Exactly solvable pieces for the spin-1 Heisenberg model on the line graph of the simple cubic lattice, J = (1, 1/2)

Spins 1 sit on the infinite line graph of the simple cubic lattice (a site on each of its bonds, with two sites joined if those bonds meet). Its 3D cell has three sites (A1 to A3), and A2(0,1,0) is A2 shifted by (0,1,0) cells. Each cell's 15 bonds form two symmetry classes:
class 1, J₁ = 1: A1–A2, A1–A2(0,1,0), A1–A2(0,0,1), A1–A2(0,1,1), A1–A3, A1–A3(1,0,0), A1–A3(0,1,0), A1–A3(1,1,0), A2–A3, A2–A3(1,0,0), A2–A3(0,0,−1), A2–A3(1,0,−1) (making a connected net)
class 2, J₂ = 1/2: A1–A1(0,1,0), A2–A2(0,0,1), A3–A3(1,0,0) (making chains)
H = Σ J Sᵢ·Sⱼ counts each bond once, with ħ = 1. Bound the ground-state energy per site, e.

Decimal bounds are rounded outwards (lower ones down, upper ones up). Gaps and percentages come from the printed numbers.

Let cₖ be the mean of ⟨S·S⟩ over class k. The classes have 4 and 1 bonds per site, so e = 4c₁ + (1/2)c₂. An operator inequality on a small piece, averaged over its symmetry copies, constrains c₁ and c₂ in any state. Minimizing e under such constraints gives a lower bound. A piece's sites are numbered as listed, and a sum of spins shares its letter with its quantum number.

Single bonds allow −2 ≤ c₁, c₂ ≤ 1, so e ≥ −9, with the optimum c = (−2, −2).

Stars.
(a) On the eight-arm star {A1, A2, A3, A2(0,1,0), A2(0,0,1), A3(1,0,0), A3(0,1,0), A2(0,1,1), A3(1,1,0)}, K = S₂+…+S₉ and T = S₁+K give S₁·K = (1/2)T(T+1) − (1/2)K(K+1) − 1, with minimum −9 at (K, T) = (8, 7) (next −8 at (7, 6), then −7 at (6, 5)). Its eight bonds of class 1 give 8c₁ ≥ −9, which the last optimum's −16 violates.
(b) On the ten-arm star {A1, A2, A3, A1(0,1,0), A1(0,−1,0), A2(0,1,0), A2(0,0,1), A3(1,0,0), A3(0,1,0), A2(0,1,1), A3(1,1,0)}, K = S₂+…+S₁₁ and T = S₁+K give S₁·K = (1/2)T(T+1) − (1/2)K(K+1) − 1, with minimum −11 at (K, T) = (10, 9) (next −10 at (9, 8), then −9 at (8, 7)). Its bonds 1–2, 1–3, 1–6, 1–7, 1–8, 1–9, 1–10, 1–11 (class 1) and 1–4, 1–5 (class 2) give 8c₁ + 2c₂ ≥ −11, which the last optimum's −20 violates.
By (a) and (b), e = (1/4)(8c₁) + (1/4)(8c₁ + 2c₂) ≥ −9/4 − 11/4 = −5, now at c = (−9/8, −1).

Simplices.
(c) On the 6-site simplex {A1, A2, A3, A1(0,−1,0), A2(0,0,1), A3(1,0,0)}, T = S₁+…+S₆ gives (the sum of all pairs' products among S₁, S₂, S₃, S₄, S₅, S₆) = (1/2)T(T+1) − 6, with minimum −6 at T = 0 (next −5 at 1, then −3 at 2). Its twelve class-1 and three class-2 bonds give 12c₁ + 3c₂ ≥ −6, which the last optimum's −33/2 violates.
By c₂ ≤ 1 and (c), e = (1/2)(−c₂) + (1/3)(12c₁ + 3c₂) ≥ −1/2 − 2 = −5/2, now at c = (−3/4, 1).

Complete multipartite pieces.
(d) On the complete multipartite graph of 1 + 1 + 2 + 2 sites {A2, A2(0,0,1), A1, A1(0,−1,0), A3, A3(1,0,0)}, K = S₃+S₄, L = S₅+S₆ and T = S₁+S₂+K+L give S₁·S₂ + S₁·K + S₁·L + S₂·K + S₂·L + K·L = (1/2)T(T+1) − (1/2)L(L+1) − (1/2)K(K+1) − 2, with minimum −8 at (K, L, T) = (2, 2, 0) (next −7 at (2, 2, 1)). Its twelve class-1 and one class-2 bonds give 12c₁ + c₂ ≥ −8, which the last optimum's −8 just meets.
They gain nothing, as c = (−3/4, 1) still satisfies all 7 inequalities kept for these pieces. The others aren't listed here.

Pieces with weighted inner bonds.
(e) On the 9-site piece {A1, A2, A3, A2(0,0,1), A3(1,0,0), A2(0,1,0), A3(0,1,0), A2(0,1,1), A3(1,1,0)}, K = S₂+S₃+S₄+S₅, L = S₆+S₇+S₈+S₉, M = K+L and T = S₁+M give 3S₁·M + S₆·S₇ + S₆·S₈ + S₆·S₉ + S₇·S₈ + S₇·S₉ + S₈·S₉ + S₂·S₃ + S₂·S₄ + S₂·S₅ + S₃·S₄ + S₃·S₅ + S₄·S₅ = (3/2)T(T+1) − (3/2)M(M+1) + (1/2)L(L+1) + (1/2)K(K+1) − 11, with minimum −17 at (K, L, M, T) = (2, 2, 4, 3), (2, 3, 5, 4) and (3, 3, 6, 5) (next −16), up to swapping like groups of sites. Its 16 class-1 and four class-2 bonds, counted with their weights, give 32c₁ + 4c₂ ≥ −17, which the last optimum's −20 violates.
By (e), e = (1/8)(32c₁ + 4c₂) ≥ −17/8, now at c = (−21/32, 1).

Trial states give upper bounds.
Point the spins in a plane, with A1 at 0°, A2 at 120°, A3 at 240° in every cell. Then c₁ = cos 120° and c₂ = cos 0°, so e ≤ −3/2 = −1.5.
Put A3 down and A1 and A2 up, reversing with each step along the third axis. Then 8 of 12 and 1 of 3 bonds are antiparallel, so c = (−1/3, 1/3) and e ≤ −7/6 < −1.1666.
On each antiparallel bond of class 1, with i up and j down, now apply exp(−2iθ SˣᵢSʸⱼ), and write s = sin θ, u = cos θ. These gates commute, and a partner of spin S shortens a site's mean spin by u^(2S). Summing 2S over a site's partners gives m = 12 (A1, A3) and 8 (A2). With g = uᵐ⁻¹, a gated bond's ⟨S·S⟩ is multiplied by gᵢgⱼ + s(gᵢ + gⱼ), and any other's by u^(2S) for each partner that its ends don't share:
  c₁ = (1/3)u¹² − (1/3)u¹⁸ − (1/3)u²² − (1/3)su⁷ − su¹¹
  c₂ = (2/3)u¹² − (1/3)u¹⁶
At s = 0.14, c ≈ (−0.42015, 0.30749) and e ≤ −1.5268.
Or isolate the 6-site simplex {A1, A1(0,1,0), A2(0,1,0), A2(0,1,1), A3(0,1,0), A3(1,1,0)}, repeated by (1,1,0), (1,0,1) and (0,1,1). Rotation-averaged ground states make all other bonds vanish. On {A1, A1(0,1,0), A2(0,1,0), A2(0,1,1), A3(0,1,0), A3(1,1,0)}, K = S₁+S₂, L = S₃+S₄, M = S₅+S₆ and T = K+L+M give K·L + K·M + L·M + (1/2)S₅·S₆ + (1/2)S₃·S₄ + (1/2)S₁·S₂ = (1/2)T(T+1) − (1/4)M(M+1) − (1/4)L(L+1) − (1/4)K(K+1) − 3, with minimum −15/2 at (K, L, M, T) = (2, 2, 2, 0). So e ≤ (−15/2)/6 = −5/4 = −1.25.

Each row keeps the pieces above it, except in the last column. Gaps run from the exact fractions above to the −1.5268 of the gated state, relative to its magnitude.
pieces added | inequalities kept for these pieces (the strongest for each left side) | e ≥ | gap | e ≥ from these and single bonds
single bonds | 4 | −9.0000 | 489% | −9.0000
stars | 7 | −5.0000 | 227% | −5.0000
simplices | 4 | −2.5000 | 64% | −2.5000
complete multipartite pieces | 7 | −2.5000 | 64% | −3.0000
pieces with weighted inner bonds | 170 | −2.1250 | 39% | −2.1250
The last column also rests on:
  for complete multipartite pieces, e = (1/6)c₂ + (1/3)(12c₁ + c₂) ≥ −1/3 − 8/3 = −3
Of the inequalities kept in all rows together, 183 aren't printed above, as no bound in the table needs them.

So −2.1250 ≤ e ≤ −1.5268. With e ≤ −1.5268, the inequalities above force −0.657 ≤ c₁ ≤ −0.263; c₂ ≥ −0.947.

Varying J₂ alone also uses:
  6c₁ + 5c₂ ≥ −8, from weights 2 (1–2, 1–3, 1–4, 1–5) and 1 (3–4, 3–5, 4–5) on the 5-site piece {A1, A1(0,1,0), A2, A1(0,−1,0), A2(0,0,1)}
  24c₁ + 4c₂ ≥ −12, from weights 2 (1–2, 1–3, 1–4, 1–5, 1–6, 1–7, 1–8, 1–9) and 1 (2–3, 2–4, 2–5, 3–4, 3–5, 4–5, 6–7, 6–8, 6–9, 7–8, 7–9, 8–9) on the 9-site piece {A1, A2, A3, A2(0,0,1), A3(1,0,0), A2(0,1,0), A3(0,1,0), A2(0,1,1), A3(1,1,0)}
The bound is then a broken line:
J₂ | optimal c | e ≥
0 to 1/2 | (−21/32, 1) | −21/8 + J₂
1/2 to 2/3 | (−5/8, 3/4) | −5/2 + (3/4)J₂
2/3 to 1 | (−1/2, 0) | −2
1 to 2 | (−1/7, −10/7) | −4/7 − (10/7)J₂